Bounds on an excitation energy: 5 electrons in 5 orbitals of the radical [BH]OC

The radical CH₄BO (SMILES [BH]OC). Bond lengths in Å: B–O 1.30. We keep 5 electrons in 5 localized ROHF/6-31G orbitals of the doublet, and freeze the other 18. Filled in the mean field: 1 = σ(B–O), 2 = p(O). Half filled: 3 = sp(B). Empty: 4 = p(B), 5 = σ*(B–O).
H = Σ h_pq E_pq + ½ Σ (pq|rs) (E_pq E_rs − δ_qr E_ps), where E_pq = a†_p↑ a_q↑ + a†_p↓ a_q↓. It is defined by these rounded integrals, in millihartree, with h_pq = h_qp and (pq|rs) = (qp|rs) = (rs|pq). Any others are small, and are set to zero.
h11 = −3668, h22 = −2794, h33 = −1693, h44 = −1812, h55 = −1852, h13 = 65, h15 = 371, h24 = 272, h35 = −148
(11|11) = 878, (11|22) = 672, (11|33) = 379, (11|44) = 457, (11|55) = 644, (22|22) = 687, (22|33) = 314, (22|44) = 404, (22|55) = 512, (33|33) = 503, (33|44) = 416, (33|55) = 402, (44|44) = 469, (44|55) = 448, (55|55) = 552
(12|12) = 93, (13|13) = 12, (14|14) = 18, (15|15) = 135, (23|23) = 6, (24|24) = 79, (25|25) = 26, (34|34) = 42, (35|35) = 31, (45|45) = 36
(11|13) = −33, (11|15) = −154, (11|24) = −92, (11|35) = 50, (22|13) = −28, (22|15) = −136, (22|24) = −134, (22|35) = 39, (33|13) = 20, (33|15) = 37, (33|24) = 39, (33|35) = 3, (44|13) = 3, (44|15) = 14, (44|24) = 22, (44|35) = 7, (55|13) = −15, (55|15) = −60, (55|24) = −31, (55|35) = 22
(12|14) = −12, (12|23) = −5, (12|25) = −21, (12|34) = 18, (12|45) = 39, (13|15) = 23, (13|24) = 16, (13|35) = 8, (14|23) = 7, (14|25) = 19, (14|34) = 9, (14|45) = 9, (15|24) = 78, (15|35) = −16, (23|25) = 7, (23|34) = 11, (23|45) = 3, (24|35) = −11, (25|34) = 6, (25|45) = 4, (34|45) = 17

How far is the second doublet level of one symmetry above the first, and what is that state made of? Answer with proved bounds. The answer is for this Hamiltonian, not the real molecule. The exact low levels and their states were computed first, by diagonalization. No proof relies on them, but they were used to pose the problem, and help to choose the symmetry, where to start, which bounds to try or keep and when to stop. A ket such as |2udu0⟩ is the normalized, spin-adapted configuration with those occupations n1, n2, …, where u and d are single electrons that raise and lower the running spin by ½ (Condon–Shortley phases, creators in orbital order). Numbers are shown rounded, so 0.00 need not be exactly zero, and bounds are rounded outwards. Any number whose inputs aren't all shown comes from unrounded values, and a list of the lowest or largest may stop within a tie.

Setting up
Every term of H conserves the parity of n2 + n4. E₁ ≤ E₂ ≤ … are the levels of H on the 39 doublet configurations of 5 electrons with n2 + n4 even.
Measure energies from ⟨22u00|H|22u00⟩ = 2h11 + 2h22 + h33 + (11|11) + (22|22) + 4(11|22) + 2(11|33) + 2(22|33) − 2(12|12) − (13|13) − (23|23) = −2·3668 − 2·2794 − 1693 + 878 + 687 + 4·672 + 2·379 + 2·314 − 2·93 − 12 − 6 = −9182. The mean field of |22u00⟩, F_pq = h_pq + Σ_r n_r [(pq|rr) − ½(pr|rq)], has F11 = −1166, F22 = −545, F33 = −73.5, F44 = 208, F55 = 685.5 and F13 = −9, with the rest at most 1.5 in size.
The lowest diagonal energies:
  |22u00⟩ at 0
  ⟨2udu0|H|2udu0⟩ = F44 − F22 − (22|44) + 1.5(23|23) + ½(24|24) = 208 + 545 − 404 + 1.5·6 + ½·79 = 397.5 (p(O) → p(B))
  ⟨2uud0|H|2uud0⟩ = F44 − F22 − (22|44) − ½(23|23) + 1.5(24|24) + (34|34) = 208 + 545 − 404 − ½·6 + 1.5·79 + 42 = 506.5

A lower bound on E₄
Bounds on E₃, E₄, E₅ and E₆ were sought with six model spaces from a greedy search, and the one below was picked for a wide gap, favouring fewer states to follow. Gershgorin's theorem, with positive weights w, comes from a square (w_g c_f ± w_f c_g)² in the amplitudes of each two coupled configurations. Outside a chosen model space, it puts H above the diagonal matrix G_f = H_ff − R_f/w_f, with R_f = Σ |H_fg| w_g over the others outside. If the model space has m configurations, then by min-max level m + 1 is at least the lowest row G_f.
Take |22u00⟩, |2udu0⟩ and |2uud0⟩ as the model space. Equal weights give:
  |2200u⟩: 624 − (94.75 to |2u0du⟩ + 94 to |u2002⟩ + 79 to |2002u⟩ + 323.7 to 14 others) = 33
  |2u0ud⟩: 882 − (59 to |ud0u2⟩ + 48 to |u2002⟩ + 24 to |u2020⟩ + 181 to 19 others) = 570
  |20u20⟩: 1204 − (334.355 to |u0u2d⟩ + 181.726 to |u0d2u⟩ + 135 to |00u22⟩ + 584.95 to 15 others) = −32.03
The other 33 rows are at least 63. So E₄ ≥ −33. No weights can lift every row above a configuration's second-order energy, the lowest root of t = H_ff − Σ H_fg²/(H_gg − t), since each neighbour g needs w_g ≥ |H_fg| w_f/(H_gg − t). The lowest root, for |2200u⟩, is t = 624 − 95²/(978 − t) − 94²/(1861 − t) − 79²/(1522 − t) − … = 578. The true limit for weights is 548 (computed), the lowest level outside the model space if every coupling is made negative. To reach a target t, start at w = 1 and keep raising each weight to the first whole number above R_f/(H_ff − t).
Take the target t = 520, which bisection finds to be the highest multiple of 10 that weights of up to 40 reach. Seven rows fall short, the worst needing 591/104 = 5.7 for |2200u⟩, 907/451 = 2.0 for |u2200⟩ and 1236/684 = 1.8 for |20u20⟩. The weights settle at 30 for |2200u⟩; 12 for |2u0du⟩; 7 for |u2200⟩; 6 for |20u20⟩ and |2002u⟩; 2 to 5 for 30 more; 1 elsewhere. For example:
  |2200u⟩: 624 − (95·12 to |2u0du⟩ + 79·6 to |2002u⟩ + 1451 to 15 others)/30 = 522
  |2u0du⟩: 978 − (94.75·30 to |2200u⟩ + 126·6 to |2002u⟩ + 1628 to 22 others)/12 = 542.5
So E₄ ≥ 520.

Trial states for E₁ and E₂
The eigenvalues θ₁ ≤ θ₂ ≤ … of H in a trial space of selected configurations (Ritz values) bound the levels from above. Their unit vectors φ_k, with the largest coefficient positive, have residuals r_k = (H − θ_k)φ_k outside that space. Select |22u00⟩, |2udu0⟩ and |2uud0⟩, and follow three states. Their matrix's lower triangle:
  |22u00⟩: 0
  |2udu0⟩: 12, 397.5
  |2uud0⟩: −6.1, 32, 506.5
Then θ = (−0.5, 389.2, 515.2) and |r|² = (47700, 65900, 134000). Here φ₁ = 1.00|22u00⟩ − 0.03|2udu0⟩ + 0.01|2uud0⟩; φ₂ = 0.96|2udu0⟩ − 0.26|2uud0⟩ + 0.03|22u00⟩; φ₃ = 0.97|2uud0⟩ + 0.26|2udu0⟩ − 0.01|22u00⟩. Lehmann's bound is Temple's for m states at once. If level m + 1 is at least β > θ_m, then levels 1 to m are at least the eigenvalues, in order, of the matrix L_kl = θ_k δ_kl − r_k·r_l/√((β − θ_k)(β − θ_l)). With β = 520, L11 = −0.46 − 47700/520.5 = −92, L22 = 389.23 − 65900/130.8 = −115, L33 = 515.237 − 134300/4.763 = −27680, L12 = 14600/√(520.5·130.8) = 56, L13 = 44200/√(520.5·4.763) = 890 and L23 = −22300/√(130.8·4.763) = −890. Its eigenvalues give E₁ ≥ −27800, E₂ ≥ −105 and E₃ ≥ −46. From here, aim for a window of at most 20 on E₂ − E₁.
Large residuals:
  |20u20⟩: H_ff = 1204, r₁ = 80, r₂ = −67, r₃ = −0.965·184 − 0.26·122 − 0.0054·79 = −210
  |u2u0d⟩: H_ff = 1435, r₁ = −4.7, r₂ = 45, r₃ = 0.965·78 + 0.26·68 + 0.0054·3.7 = 93
  |u2d0u⟩: H_ff = 1293, r₁ = 10, r₂ = −17, r₃ = 0.965·67.5 − 0.0054·9.2 = 65
  |uuudd⟩: H_ff = 1974, r₁ = 81, r₂ = 40, r₃ = −0.965·142 − 0.0054·83 = −137.5
  |uudud⟩: H_ff = 1851, r₁ = 34, r₂ = −0.965·132 − 0.26·26 + 0.034·29.5 = −133, r₃ = −9.8
  |uduud⟩: H_ff = 1957.5, r₁ = −87, r₂ = 88, r₃ = 0.965·65 + 0.26·111 + 0.0054·84 = 92
  |ududu⟩: H_ff = 1974.5, r₁ = 45, r₂ = 0.965·58 + 0.26·102 + 0.034·48.5 = 84, r₃ = −83
  |u0u2d⟩: H_ff = 2856, r₁ = −0.09, r₂ = 21, r₃ = 0.965·107.5 + 0.26·51 = 117
  |02u02⟩: H_ff = 2827, r₁ = 0.999·135 = 135, r₂ = 4.6, r₃ = −0.72
  |0uud2⟩: H_ff = 3550.5, r₁ = 1.9, r₂ = −35, r₃ = 0.965·135 = 130
This step's goal is to bring the window on E₁ below 9.2. Steps of up to six configurations were tried, but the best of each size falls short of that. Add all but |u2d0u⟩, |uuudd⟩, |u0u2d⟩ and |02u02⟩, the best six of these for the windows on E₁ and E₂. Then θ = (−12.1, 359.0, 442.5) and |r|² = (29100, 18600, 15400). With β = 520, L11 = −12.09 − 29100/532 = −67, L22 = 359.0 − 18600/161 = 243, L33 = 442.5 − 15400/77.5 = 244, L12 = −735/√(532·161) = −2.5, L13 = 4650/√(532·77.5) = 23 and L23 = 3.76/√(161·77.5) = 0.034. Its eigenvalues give E₁ ≥ −69, E₂ ≥ 243 and E₃ ≥ 245. Choosing by |r₃| gives θ = (−13.6, 369.7, 443.4), |r|² = (25300, 39300, 18700), E₁ ≥ −62, E₂ ≥ 59.
Large residuals:
  |u2200⟩: H_ff = 971, r₁ = −2.8, r₂ = 26, r₃ = −0.30
  |ud2u0⟩: H_ff = 1760.5, r₁ = 21, r₂ = −38, r₃ = −11
  |uuudd⟩: H_ff = 1974, r₁ = 72, r₂ = 30, r₃ = −86
  |uuddu⟩: H_ff = 1819.5, r₁ = 46, r₂ = −45, r₃ = −13
  |u0d2u⟩: H_ff = 2714, r₁ = 12, r₂ = 28, r₃ = −1.6
  |02u02⟩: H_ff = 2827, r₁ = 133, r₂ = 19, r₃ = 17
  |0udu2⟩: H_ff = 3441.5, r₁ = −0.77, r₂ = 101, r₃ = 2.7
This step's goal is to bring the window on E₂ below 9.2. Steps of up to six configurations were tried, but the best of each size falls short of that, so settle for a smaller one. Add all but |u2200⟩ and |u0d2u⟩, the best five of these for the windows on E₁ and E₂. Then θ = (−21.9, 352.7, 437.1) and |r|² = (4360, 3090, 7500). With β = 520, L11 = −21.8999 − 4360/542 = −29.9, L22 = 352.7 − 3090/167.3 = 334.2, L33 = 437.1 − 7500/82.9 = 346.6, L12 = 1140/√(542·167.3) = 3.8, L13 = 402/√(542·82.9) = 1.9 and L23 = −1135/√(167.3·82.9) = −9.64. Its eigenvalues give E₁ ≥ −30.0, E₂ ≥ 328.9 and E₃ ≥ 351. Choosing by |r₂| gives θ = (−16.2, 352.6, 437.4), |r|² = (20300, 3260, 8110), E₁ ≥ −54.7, E₂ ≥ 321.5.
The largest |r| are 54 on |u2d0u⟩, 49 on |00u22⟩ and 32 on |u0u2d⟩. Totals above each cut:
  above 50: one configuration, gain 0.13, 0.069, 3.5, share 4%, 2%, 40%
  above 30: three configurations, gain 0.59, 0.29, 4.1, share 38%, 28%, 73%
  above 20: 10 configurations, gain 1.7, 2.0, 5.7, share 82%, 73%, 90%
  above 10: 16 configurations, gain 2.1, 2.9, 6.6, share 97%, 92%, 97%
Here the gains are second-order estimates, and the shares are parts of |r|², for each state in turn. This step's goal is to bring the window on E₂ below 10.9. Of the cuts on |r| that were tried (50, 30 and 20), take the highest that meets the goal. Add all above 20, which takes the trial space from 14 to 24 configurations. Then θ = (−23.59, 350.59, 431.39) and |r|² = (758, 1170, 1100). With β = 520, L11 = −23.5898 − 758/544 = −24.98, L22 = 350.59 − 1170/169 = 343.67, L33 = 431.39 − 1099.5/88.6 = 418.98, L12 = 133/√(544·169) = 0.44, L13 = 11.07/√(544·88.6) = 0.050 and L23 = 4.33/√(169·88.6) = 0.035. Its eigenvalues give E₁ ≥ −24.99, E₂ ≥ 343.6 and E₃ ≥ 418.9.

Result
E₂ lies in [343.6, 350.59] and E₁ lies in [−24.99, −23.58]. So the excitation energy, E₂ − E₁, is between 343.6 + 23.58 = 367.18 and 350.59 + 24.99 = 375.58, or in [9.99, 10.23] eV. Diagonalization gives E₂ − E₁ = 373.0 (computed).

The state of E₂
Here φ₁ = 0.99|22u00⟩ − 0.07|20u20⟩ − 0.07|2udu0⟩ + 0.05|uduud⟩ + …; φ₂ = 0.98|2udu0⟩ + 0.12|20u20⟩ + 0.08|22u00⟩ + 0.07|uudud⟩ + …; φ₃ = 0.96|2uud0⟩ + 0.22|20u20⟩ − 0.06|u2u0d⟩ − 0.06|u2d0u⟩ + …. As E₁ ≤ −23.58 and E₃ ≥ 418, every other level is at least 67.4 from θ₂. The part of φ₂ on those levels is then at most |r| over that distance, so φ₂ is within arcsin(34.2/67.4) = 0.54 radians of the true state. Angles obey the triangle inequality, so in the true state these configurations have the weights:
  |2udu0⟩: cos²(arccos 0.979 ± 0.54), in [0.54, 1.00]

A second case: 5 electrons in 4 orbitals of the radical [BH]OC with its O–B–H4 angle at 100°

The radical CH₄BO (SMILES [BH]OC), with its O–B–H4 angle set to 100°. Bond lengths in Å: B–O 1.30. We keep 5 electrons in 4 localized ROHF/cc-pVDZ orbitals of the doublet, and freeze the other 18. Filled in the mean field: 1 = sp(O), 2 = π(B–O). Half filled: 3 = sp(B). Empty: 4 = π*(B–O).
Now H has these integrals:
h11 = −3008, h22 = −2773, h33 = −1544, h44 = −1648, h13 = 119, h24 = 360
(11|11) = 827, (11|22) = 647, (11|33) = 291, (11|44) = 373, (22|22) = 679, (22|33) = 307, (22|44) = 408, (33|33) = 507, (33|44) = 416, (44|44) = 470
(12|12) = 50, (13|13) = 14, (14|14) = 13, (23|23) = 5, (24|24) = 80, (34|34) = 44
(11|13) = −71, (11|24) = −143, (22|13) = −40, (22|24) = −131, (33|13) = 24, (33|24) = 40, (44|13) = 7, (44|24) = 20
(12|14) = −23, (12|23) = −6, (12|34) = 7, (13|24) = 24, (14|23) = 4, (14|34) = −1, (23|34) = 11

How far is the third doublet level of one symmetry above the first, and what is that state made of? Answer with proved bounds. Again the exact levels and states were used to pose the problem, and help to choose the symmetry, where to start, which bounds to try or keep and when to stop.

Setting up
Every term of H conserves the parity of n2 + n4. E₁ ≤ E₂ ≤ … are the levels of H on the 10 doublet configurations of 5 electrons with n2 + n4 even.
Measure energies from ⟨22u0|H|22u0⟩ = 2h11 + 2h22 + h33 + (11|11) + (22|22) + 4(11|22) + 2(11|33) + 2(22|33) − 2(12|12) − (13|13) − (23|23) = −2·3008 − 2·2773 − 1544 + 827 + 679 + 4·647 + 2·291 + 2·307 − 2·50 − 14 − 5 = −7935. The mean field of |22u0⟩ has F11 = −653, F22 = −545.5, F33 = −113.5, F44 = 215 and F13 = −14, with the rest at most 0.5 in size.
The lowest diagonal energies:
  |22u0⟩ at 0
  ⟨2udu|H|2udu⟩ = F44 − F22 − (22|44) + 1.5(23|23) + ½(24|24) = 215 + 545.5 − 408 + 1.5·5 + ½·80 = 400 (π → π*)
  ⟨u220|H|u220⟩ = F33 − F11 + ½(33|33) − (11|33) + ½(13|13) = −113.5 + 653 + ½·507 − 291 + ½·14 = 509 (sp(O) → sp(B))
  |2uud⟩ at 514, |u202⟩ at 683

A lower bound on E₅
Bounds on E₄, E₅, E₆ and E₇ were sought with four model spaces from a greedy search, and the one below was picked for a wide gap, favouring fewer states to follow.
Take |22u0⟩, |2udu⟩, |u220⟩ and |2uud⟩ as the model space. Equal weights give:
  |u202⟩: 683 − (60 to |02u2⟩ + 13.47 to |uu2d⟩ + 7.78 to |ud2u⟩ + 11 to 2 others) = 590.75
  |20u2⟩: 1198 − (87 to |u022⟩ + 50 to |02u2⟩ + 29 to |uu2d⟩ + 13 to 2 others) = 1019
  |uu2d⟩: 1314.5 − (403 to |u022⟩ + 58 to |ud2u⟩ + 29.4 to |20u2⟩ + 18 to 2 others) = 806
The other three rows are at least 1041. So E₅ ≥ 590. The lowest root, for |u202⟩, is t = 683 − 60²/(1567 − t) − 13²/(1314.5 − t) − 7.8²/(1321.5 − t) − … = 678. The true limit for weights is 678 (computed).
Take the target t = 660, which bisection finds to be the highest multiple of 20 that weights of up to 99 reach. One row falls short, needing 92/23 = 4.0 for |u202⟩. The weights settle at 5 for |u202⟩; 1 elsewhere. For example:
  |u202⟩: 683 − (60 to |02u2⟩ + 13 to |uu2d⟩ + 19 to 3 others)/5 = 665
So E₅ ≥ 660.

Trial states for E₁, E₂ and E₃
Select |22u0⟩, |2udu⟩, |u220⟩ and |2uud⟩, and follow four states. Their matrix's lower triangle:
  |22u0⟩: 0
  |2udu⟩: 11.3, 400
  |u220⟩: 2, 21.9, 509
  |2uud⟩: −7.3, 31.2, 20.82, 514
Then θ = (−0.5, 390.15, 490.75, 542.6) and |r|² = (7730, 7760, 43800, 65300). Here φ₁ = 1.00|22u0⟩ − 0.03|2udu⟩ + 0.02|2uud⟩ + …; φ₂ = 0.97|2udu⟩ − 0.22|2uud⟩ − 0.14|u220⟩ + 0.03|22u0⟩; φ₃ = 0.77|u220⟩ − 0.64|2uud⟩ − 0.03|2udu⟩ + 0.01|22u0⟩; φ₄ = 0.74|2uud⟩ + 0.63|u220⟩ + 0.26|2udu⟩ + …. With β = 660, L11 = −0.46 − 7730/660 = −12, L22 = 390.2 − 7760/270 = 361, L33 = 490.75 − 43800/169 = 232, L44 = 542.6 − 65300/117.4 = −14, L14 = 19200/√(660·117.4) = 69, L24 = −9000/√(270·117.4) = −51 and L34 = −12800/√(169·117.4) = −91. The other entries are no larger than the last three. Its eigenvalues give E₁ ≥ −96, E₂ ≥ 32, E₃ ≥ 236 and E₄ ≥ 394. From here, aim for a window of at most 1 on E₃ − E₁.
Large residuals:
  |20u2⟩: H_ff = 1198, r₁ = 81, r₂ = −73, r₃ = 119, r₄ = −0.737·178.8 − 0.257·119 − 0.0023·80 = −162.5
  |u202⟩: H_ff = 683, r₁ = 0.74, r₂ = −5.0, r₃ = 0.77·44 + 0.64·8.6 + 0.033·0.71 + 0.012 = 39, r₄ = 21
  |uu2d⟩: H_ff = 1314.5, r₁ = −24, r₂ = −37, r₃ = 120, r₄ = 0.625·190 + 0.737·40.5 − 0.26·0.87 + 0.0023·24 = 148
  |ud2u⟩: H_ff = 1321.5, r₁ = 22, r₂ = −29, r₃ = −0.77·142 + 0.033·51.5 − 0.64·0.87 + 0.012·20 = −108, r₄ = −101
  |u022⟩: H_ff = 2397, r₁ = −0.12, r₂ = −6.7, r₃ = 42, r₄ = 0.63·80 + 0.74·29 + 0.26·11 = 75
  |02u2⟩: H_ff = 1567, r₁ = 13, r₂ = −9.3, r₃ = 19, r₄ = −0.74·28 − 0.26·16 + 0.63 − 0.0023·13 = −24
This step's goal is to bring the window on E₃ below 0.46. Steps of fewer configurations were tried first, but the best of each size falls short of that. Add all but |02u2⟩, the best five of these for the windows on E₁ and E₃. Then θ = (−7.169, 377.453, 435.585, 475.409) and |r|² = (112, 33.7, 44.2, 348). With β = 660, L11 = −7.16899 − 112/667 = −7.337, L22 = 377.4527 − 33.7/283 = 377.3336, L33 = 435.585 − 44.2/224 = 435.388, L44 = 475.409 − 348/184.6 = 473.52, L14 = 197/√(667·184.6) = 0.56, L24 = −108/√(283·184.6) = −0.47 and L34 = −124/√(224·184.6) = −0.61. The other entries are no larger than the last three. Its eigenvalues give E₁ ≥ −7.338, E₂ ≥ 377.330, E₃ ≥ 435.378 and E₄ ≥ 473.53. Choosing by |r₁| gives θ = (−7.139, 377.424, 436.016, 475.337), |r|² = (228, 0.703, 817, 434), E₁ ≥ −7.485, E₃ ≥ 432.162. Choosing by |r₂| gives θ = (−7.2397, 377.706, 443.323, 476.140), |r|² = (0.537, 76.4, 1860, 278), E₁ ≥ −7.241, E₃ ≥ 434.47.

Result
The states that were shown but not kept give E₁ ≥ −7.241 and E₁ ≤ −7.239.
E₃ lies in [435.378, 435.585] and E₁ lies in [−7.241, −7.239]. So the excitation energy, E₃ − E₁, is between 435.378 + 7.239 = 442.617 and 435.585 + 7.241 = 442.826, or in [12.0442, 12.0500] eV. Diagonalization gives E₃ − E₁ = 442.785 (computed).

The state of E₃
Here φ₁ = 1.00|22u0⟩ − 0.07|20u2⟩ − 0.05|2udu⟩ + 0.02|uu2d⟩ + …; φ₂ = 0.96|2udu⟩ − 0.23|u220⟩ + 0.13|20u2⟩ + 0.05|uu2d⟩ + …; φ₃ = 0.84|u220⟩ − 0.40|2uud⟩ + 0.21|2udu⟩ − 0.18|u202⟩ + …; φ₄ = 0.88|2uud⟩ + 0.37|u220⟩ + 0.23|20u2⟩ − 0.12|uu2d⟩ + …. As E₂ ≤ 377.453 and E₄ ≥ 473, every other level is at least 37.4 from θ₃. The part of φ₃ on those levels is then at most |r| over that distance, so φ₃ is within arcsin(6.65/37.4) = 0.18 radians of the true state. Angles obey the triangle inequality, so in the true state these configurations have the weights:
  |u220⟩: cos²(arccos 0.843 ± 0.18), in [0.53, 0.86]
  |2uud⟩: cos²(arccos 0.402 ± 0.18), in [0.05, 0.32]
  |2udu⟩: cos²(arccos 0.208 ± 0.18), in [0.00, 0.15]